Cutting planes from counting electrons and coupling spins: the valence electrons of SiCl at 2.85 Å

SiCl, with its nuclei 2.85 Å apart along z. We keep 11 electrons in 8 localized ROHF/cc-pVDZ orbitals of the doublet, and freeze the other 20. Filled in the mean field: 1 = σ(Si–Cl), 2 = s(Cl), 3 = px(Cl), 4 = py(Cl), 5 = s(Si). Half filled: 6 = px(Si). Empty: 7 = py(Si), 8 = σ*(Si–Cl).

H = Σ h_pq E_pq + ½ Σ (pq|rs)(E_pq E_rs − δ_qr E_ps), where E_pq = a_p†a_q + b_p†b_q, and a and b annihilate up and down electrons. Our bounds are for this finite model, defined by these rounded integrals, with h_pq = h_qp, (pq|rs) = (qp|rs) = (rs|pq) and all others zero. Repulsion integrals under 5 were replaced by their mean field. All energies are in millihartree.
h11 = −4016, h22 = −4645, h33 = −4016, h44 = −4003, h55 = −2817, h66 = −2496, h77 = −2521, h88 = −2929, h12 = −279, h15 = −127, h18 = 516, h25 = −9, h28 = 59, h36 = 134, h47 = 189, h58 = −292
(11|11) = 476, (11|22) = 435, (11|33) = 419, (11|44) = 417, (11|55) = 227, (11|66) = 222, (11|77) = 225, (11|88) = 309, (22|22) = 598, (22|33) = 512, (22|44) = 509, (22|55) = 160, (22|66) = 164, (22|77) = 169, (22|88) = 255, (33|33) = 510, (33|44) = 452, (33|55) = 171, (33|66) = 176, (33|77) = 178, (33|88) = 253, (44|44) = 504, (44|55) = 172, (44|66) = 174, (44|77) = 182, (44|88) = 253, (55|55) = 428, (55|66) = 379, (55|77) = 376, (55|88) = 345, (66|66) = 373, (66|77) = 330, (66|88) = 309, (77|77) = 370, (77|88) = 310, (88|88) = 342
(12|12) = 63, (13|13) = 30, (14|14) = 30, (15|15) = 12, (18|18) = 74, (23|23) = 105, (24|24) = 103, (28|28) = 24, (34|34) = 28, (36|36) = 5, (38|38) = 7, (47|47) = 9, (48|48) = 7, (56|56) = 83, (57|57) = 81, (58|58) = 65, (67|67) = 21, (68|68) = 19, (78|78) = 19
(11|12) = 54, (11|15) = 19, (11|18) = −83, (11|28) = −23, (11|36) = −16, (11|47) = −23, (11|58) = 49, (22|12) = −25, (22|15) = 5, (22|18) = −125, (22|28) = 28, (22|36) = −36, (22|47) = −48, (22|58) = 34, (33|12) = 19, (33|15) = 9, (33|18) = −102, (33|36) = −33, (33|47) = −37, (33|58) = 36, (44|12) = 20, (44|15) = 9, (44|18) = −101, (44|36) = −27, (44|47) = −44, (44|58) = 36, (55|12) = 15, (55|18) = 69, (55|28) = −21, (55|36) = 17, (55|47) = 22, (55|58) = −12, (66|12) = 14, (66|18) = 55, (66|28) = −18, (66|36) = 17, (66|47) = 18, (77|12) = 15, (77|18) = 53, (77|28) = −18, (77|36) = 14, (77|47) = 21, (77|58) = 7, (88|12) = 22, (88|15) = 10, (88|18) = 25, (88|28) = −19, (88|36) = 6, (88|47) = 6, (88|58) = 18
(12|18) = −7, (12|28) = −38, (12|58) = 6, (13|23) = 21, (13|38) = −12, (13|56) = 6, (13|68) = 5, (14|24) = 22, (14|48) = −12, (14|57) = 6, (14|78) = 6, (15|58) = 26, (16|68) = 8, (17|78) = 8, (18|36) = 16, (18|47) = 21, (23|26) = −13, (23|38) = −6, (23|56) = 5, (24|27) = −16, (24|48) = −6, (24|57) = 5, (35|56) = 6, (36|47) = 6, (45|57) = 8, (56|68) = 6, (57|78) = 8

How far can a lower bound on the energy E of the lowest doublet be raised by linear inequalities that can be derived by hand, with no new matrix conditions? The variational 2-RDM (two-electron reduced density matrix) lower bound, or bootstrap, is a semidefinite program. Its unknowns are the one- and two-body moments (expectation values), and it minimizes ⟨H⟩ under conditions that the true state meets. The moments that it finds, the minimizer, need not be those of any state. They can be taken real, and averaged over spin rotations and the changes of orbitals' signs that leave H unchanged. For an open shell, averaging over rotations makes the program smaller but the bound weaker. We start with the sum rules ⟨N⟩ = 11, ⟨E_pq N⟩ = 11⟨E_pq⟩ and ⟨S²⟩ = ¾, and with ⟨O†O⟩ ≥ 0 for every O that removes two electrons (the P condition), adds two (Q) or moves one (G). At each step we try several further conditions, and keep the cheapest that gains at least nine tenths as much as the best.

For orbital 1, say, n1 = E11, m1 = 2 − n1, q1 = n1 − 1, S1 is its spin, and z1, s1 and d1 project on zero, single and double occupation. A configuration lists the number of electrons in each orbital. The upper bound comes from a truncated configuration-interaction (CI) trial state, here multireference CISD (up to two electrons moved from 22222100, 22220120 or 02222102), at −23709.031. Its main configurations, with their weights rounded down, are 22222100 93.2%, 22220120 1.5%, 02222102 1.5%, 12212111 0.80%, 22212110 0.72%, 12222101 0.72%. We build several such states with the help of full CI, which is affordable here, and pick one with a small error. Full CI also guides the search, by showing how much is left to gain. Numbers are computed in floating point unless they are called proved. Proved bounds are rounded outwards. Unproved energies and gains can be off by 1 in their last digit, as we round them so that they add up. Working uses the printed numbers, an expectation value given without working uses the unrounded moments, and a 0 may be a small number rounded.

Step 1. P, Q and G give −23719.566, which leaves a gap of 10.535. We show a few of the moments, rounded, in units of 10⁻⁴. We mostly pick ones that differ a lot from the trial state's, or that a test below depends on.
moment | meaning | trial state | minimizer
n7 | electrons in py(Si) | 520 | 3504
s6 | px(Si) singly occupied | 9977 | 7487
z5 | s(Si) empty | 223 | 430
S1·S6 | spin correlation of σ(Si–Cl) and px(Si) | −60 | −499
S5·S6 | spin correlation of s(Si) and px(Si) | 1 | 188
S5·S7 | spin correlation of s(Si) and py(Si) | 0 | 113
E81 | an electron from σ(Si–Cl) to σ*(Si–Cl) | 507 | 635
Against the trial state, the minimizer changes the terms of H that move no electrons by +19.16. Among the others, it saves most on moving an electron from σ(Si–Cl) to σ*(Si–Cl) (−8.07), then a pair from s(Si) to px(Si) (−7.96), then a pair from s(Si) to σ*(Si–Cl) (−5.62).

To find the numbered tests, we scan thousands of simple inequalities at the minimizer, and pick a few that it breaks, favouring short ones with a large estimated gain. For contrast, we sometimes add one that it meets.

(1) While s(Si) holds one electron, the other orbitals have spin 0 or 1, to make ½ in all. Then S5·S = ½(S² + S5² − (S − S5)²) is ¾ or −¼. So S5·S ≤ ¾ s5.
⟨S5·S⟩ = ⟨¾ s5 + S1·S5 + S2·S5 + S3·S5 + S4·S5 + S5·S6 + S5·S7 + S5·S8⟩ = ¾(44) + (−56) + (−2) + (−6) + (−15) + 188 + 113 + 32 = 287
⟨¾ s5 − S5·S⟩ = ¾(44) − 287 = −254, which is impossible. The trial state gives 12.6.

(2) An odd number of electrons in px(Si) leaves a net spin. With Y = q6 and T = 2 S5 − S6, Y + 2Tz is odd, so its square is at least 1, and averaging over rotations gives 3Y² + 4T² ≥ 3.
⟨Y²⟩ = ⟨1 − s6⟩ = 10000 − 7487 = 2513
⟨T²⟩ = ⟨3 s5 + ¾ s6 − 4 S5·S6⟩ = 3(44) + ¾(7487) − 4(188) ≈ 4995
⟨3Y² + 4T² − 3⟩ = 3(2513) + 4(4995) − 30000 = −2481, which is impossible. The trial state gives 226.

(3) The spin of σ(Si–Cl) can't pair fully with px(Si) and py(Si) at once. They have spin j ≤ 1, and its product with a spin ½ is at least −(j + 1)/2. So S1·(S6 + S7) ≥ −s1.
⟨s1 + S1·S6 + S1·S7⟩ = 350 + (−499) + (−369) = −518, which is impossible. The trial state gives 135. Mixing in 518/653 ≈ 79% of the trial state would repair it, so alone it can close at most that much of the gap.

A condition's cost is its number of Lagrange multipliers: one for an equation or inequality, and r(r + 1)/2 for each spin block with r rows, which makes 6304 for P, Q and G. Its gain is the rise in the bound when we add it and solve again.
condition | cost | gain
(1) alone | 1 | 1.740
(2) alone | 1 | 1.257
(3) alone | 1 | 0.660
(1) for every choice of orbitals | 8 | 1.745
(2) for every choice of orbitals | 56 | 1.790
(3) for every choice of orbitals | 168 | 0.805
We keep (1) alone, and the gap falls to 8.795.

Step 2.
moment | meaning | trial state | minimizer
n7 | electrons in py(Si) | 520 | 3288
m5n7 | holes in s(Si) times electrons in py(Si) | 687 | 1322
S1·S6 | spin correlation of σ(Si–Cl) and px(Si) | −60 | −441
S5·S6 | spin correlation of s(Si) and px(Si) | 1 | 96
E81 | an electron from σ(Si–Cl) to σ*(Si–Cl) | 507 | 511

(4) An odd number of electrons in py(Cl) and s(Si) leaves a net spin. With Y = m4 + m5 − 2 n7 + 1 and T = S4 + S5, Y + 2Tz is odd, so 3Y² + 4T² ≥ 3.
⟨Y²⟩ = ⟨1 + 3 m4 + 3 m5 + 2 z4 + 2 z5 + 8 d7 + 2 m4m5 − 4 m4n7 − 4 m5n7⟩ = 10000 + 3(332) + 3(776) + 2(5) + 2(359) + 8(143) + 2(331) − 4(567) − 4(1322) = 8302
⟨T²⟩ = ⟨¾ s4 + ¾ s5 + 2 S4·S5⟩ = ¾(322) + ¾(58) + 2(−49) = 187
⟨3Y² + 4T² − 3⟩ = 3(8302) + 4(187) − 30000 = −4346, which is impossible. The trial state gives 1561. So alone it can close at most 4346/5907 ≈ 74% of the gap.

(5) The spin of px(Si) can couple to s(Si) only while that holds one electron, and S5·S6 is −¾ in a singlet and ¼ in a triplet. So S5·S6 ≤ ¼ s5.
⟨¼ s5 − S5·S6⟩ = ¼(58) − 96 = −81.5, which is impossible. The trial state gives 3.7.

(6) Let F be the part of H on s(Si), px(Si) and py(Si), with the mean field of electrons outside (2 in orbital 1, 2 in orbital 2, 2 in orbital 3, 2 in orbital 4), which makes h55 = −1369, h66 = −1029, h77 = −1022, h56 = 0, h57 = 0 and h67 = 0.
Diagonalizing it for each number of electrons and spin that can occur there, and rounding down to eighths, shows that F is at least: (0, 0) 0, (1, ½) −1369, (2, 0) −2330.125, (2, 1) −2102, (3, ½) −2674.75, (3, 3/2) −2520, (4, 0) −2664.625, (4, 1) −2706, (5, ½) −2357, (6, 0) −1699.
With X = n5 + n6 + n7 − 3 and T = S5 + S6 + S7, it follows that F ≥ L = −2715 − 240 X + 144 X² + 52 T². This is a subsystem constraint.
As plain numbers, the minimizer has ⟨F⟩ = −2668.41, ⟨X⟩ = 0.0315, ⟨X²⟩ = 0.0406 and ⟨T²⟩ = 0.8966, so ⟨F − L⟩ = −2668.41 + 2715 + 240(0.0315) − 144(0.0406) − 52(0.8966) ≈ 1.68, so it holds. The trial state gives 5.74.

(7) W = 2 S1·S6 + S1·S7 vanishes unless σ(Si–Cl) has an unpaired electron. If only orbital 6 has one too, W ≥ −3/2, and if only 7 has, W ≥ −¾. If both have, W is ¾ in the quartet and −¾ ± ½√3 in the doublets. So, rounding down, W ≥ −(13/8) s1.
⟨(13/8) s1 + 2 S1·S6 + S1·S7⟩ = (13/8)(350) + 2(−441) + (−261) ≈ −574, which is impossible. The trial state gives 197. So alone it can close at most 574/771 ≈ 74% of the gap.

condition | cost | gain
(4) alone | 1 | 0.292
(5) alone | 1 | 0.257
(7) alone | 1 | 0.334
(2) alone | 1 | 0.122
(5) for every choice of orbitals | 56 | 0.706
(2) for every choice of orbitals | 56 | 0.159
(4) for every choice of orbitals | 168 | 0.462
(7) for every choice of orbitals | 336 | 0.520
The last addition has cut the gain of (2) from 1.257 to 0.122. We keep (5) for every choice of orbitals, and the gap falls to 8.089.

Step 3.
moment | meaning | trial state | minimizer
q6 | excess electrons in px(Si) | 22 | −2137
s6 | px(Si) singly occupied | 9977 | 7799
m3q6 | holes in px(Cl) times excess electrons in px(Si) | 22 | 89
S1·S6 | spin correlation of σ(Si–Cl) and px(Si) | −60 | −410
E81 | an electron from σ(Si–Cl) to σ*(Si–Cl) | 507 | 531

(8) X = m3 + m4 − q6, or 5 less the electrons in px(Cl), py(Cl) and px(Si), takes integer values, so X² ≥ X.
⟨X⟩ = ⟨m3 + m4 − q6⟩ = 112 + 291 − (−2137) = 2540
⟨X²⟩ = ⟨1 + m3 + m4 + 2 z3 + 2 z4 − s6 + 2 m3m4 − 2 m3q6 − 2 m4q6⟩ = 10000 + 112 + 291 + 2(1) + 2(5) − 7799 + 2(6) − 2(89) − 2(57) = 2336
⟨½X(X − 1)⟩ = ½(2336) − ½(2540) = −102, which is impossible. The trial state gives 3.

(9) W = 2 S1·S6 + S1·S8 vanishes unless σ(Si–Cl) has an unpaired electron. If only orbital 6 has one too, W ≥ −3/2, and if only 8 has, W ≥ −¾. If both have, W is ¾ in the quartet and −¾ ± ½√3 in the doublets. So, rounding down, W ≥ −(13/8) s1.
⟨(13/8) s1 + 2 S1·S6 + S1·S8⟩ = (13/8)(311) + 2(−410) + (−116) ≈ −431, which is impossible. The trial state gives 113. So alone it can close at most 431/544 ≈ 79% of the gap.

(10) Let T = S1 + S2, the spin of σ(Si–Cl) and s(Cl), and R = S − T. They must couple to spin ½, so T·S = ½(S² + T² − R²) is 0 if T² = 0, and otherwise has these ranges: T² = ¾, −¼ to ¾; T² = 2, −½ to 1. So T² + 3 T·S ≥ 0.
⟨T²⟩ = ⟨¾ s1 + ¾ s2 + 2 S1·S2⟩ = ¾(311) + ¾(29) + 2(−11) = 233
⟨T·R⟩ = ⟨S1·S3 + S1·S4 + S1·S5 + S1·S6 + S1·S7 + S1·S8 + S2·S3 + S2·S4 + S2·S5 + S2·S6 + S2·S7 + S2·S8⟩ = −1 + 0 + (−22) + (−410) + (−213) + (−116) + 0 + 0 + (−1) + (−18) + (−11) + (−7) = −799
With T·S = T² + T·R, ⟨T² + 3 T·S⟩ = ⟨4 T² + 3 T·R⟩ = 4(233) + 3(−799) = −1465, which is impossible. The trial state gives 88.

A triangle inequality says that the probabilities of an occupation pattern on three spin orbitals and of its opposite have a nonnegative sum.
condition | cost | gain
(8) alone | 1 | 0.047
(9) alone | 1 | 0.189
(10) alone | 1 | 0.679
(8), (9) and (10) | 3 | 0.687
(10) for every choice of orbitals | 28 | 0.712
(8) for every choice of orbitals | 56 | 0.116
(4) for every choice of orbitals | 168 | 0.523
(9) for every choice of orbitals | 336 | 0.345
(7) for every choice of orbitals | 336 | 0.345
all triangle inequalities | 1120 | 0.658
We keep (10) alone, and the gap falls to 7.410.

Step 4.
moment | meaning | trial state | minimizer
d7 | py(Si) doubly occupied | 175 | 160
q6 | excess electrons in px(Si) | 22 | −1961
s6 | px(Si) singly occupied | 9977 | 7928
m5n7 | holes in s(Si) times electrons in py(Si) | 687 | 1222
E65² | a pair from s(Si) to px(Si) | 0 | −690
Against the trial state, the minimizer changes the terms of H that move no electrons by +14.03. Among the others, it saves most on moving a pair from s(Si) to px(Si) (−5.73), then an electron from σ(Si–Cl) to σ*(Si–Cl) (−5.72), then an electron from s(Si) to σ*(Si–Cl) (−4.37).

(11) An odd number of electrons in s(Cl) and s(Si) leaves a net spin. With Y = m2 − m5 + 2 n7 − 1 and T = S2 − S5, Y + 2Tz is odd, so 3Y² + 4T² ≥ 3.
⟨Y²⟩ = ⟨1 − m2 + 3 m5 + 2 z2 + 2 z5 + 8 d7 − 2 m2m5 + 4 m2n7 − 4 m5n7⟩ = 10000 − 28 + 3(694) + 2(2) + 2(338) + 8(160) − 2(27) + 4(24) − 4(1222) = 9168
⟨T²⟩ = ⟨¾ s2 + ¾ s5 − 2 S2·S5⟩ = ¾(25) + ¾(18) − 2(0) ≈ 32
⟨3Y² + 4T² − 3⟩ = 3(9168) + 4(32) − 30000 = −2368, which is impossible. The trial state gives 1594. So alone it can close at most 2368/3962 ≈ 60% of the gap.

condition | cost | gain
(11) alone | 1 | 0.200
(4) for every choice of orbitals | 168 | 0.228
(11) for every choice of orbitals | 336 | 0.232
all triangle inequalities | 1120 | 0.274
We keep all triangle inequalities, and the gap falls to 7.136.

One more scan finds no promising inequality that differs much from the earlier tests, so we stop.

Erdahl's T1 condition is ⟨O†O + OO†⟩ ≥ 0 for any sum O of products of three annihilators. The three-body terms cancel. T2 is like T1, but for products of a creator followed by two annihilators. T2′ extends T2 by letting each of its two squares add its own single annihilators, on any of the same orbitals, to O.
These four additions cost 1178, and close 32% of the gap. Leaving out each addition in turn would lose 0.000, 0.456, 0.295 and 0.274. So (1) could now be dropped. For comparison, P, Q and G would leave 6.179 with all of T1 at a cost of 15792, or 0.753 with all of T2′ at a cost of 164856. On top of all of T2′, our inequalities would still gain 0.002, so it doesn't imply them all.

For the member of the multiplet with Sz = S, which S₊ annihilates, instead of the average over rotations, P, Q and G alone would cost 18200 and leave an energy gap of 4.276.

For the conditions that we kept, the Lagrange multipliers write H as a constant plus terms with nonnegative expectation values (a sum-of-squares certificate, too long to print). Rounding them and the trial state, checking in exact arithmetic and rounding the result outwards proves −23716.168 ≤ E ≤ −23709.031.
Evaluating the certificate in the trial state shows where the remaining gap is, rounded so as to add up: 0.438 in P, 2.019 in Q, 4.171 in G, 0.163 in (5) for every choice of orbitals, 0.054 in (10) and 0.291 in all triangle inequalities. The other condition has under 0.001. Full CI gives −23709.311, so 0.280 of the gap is the trial state's own error.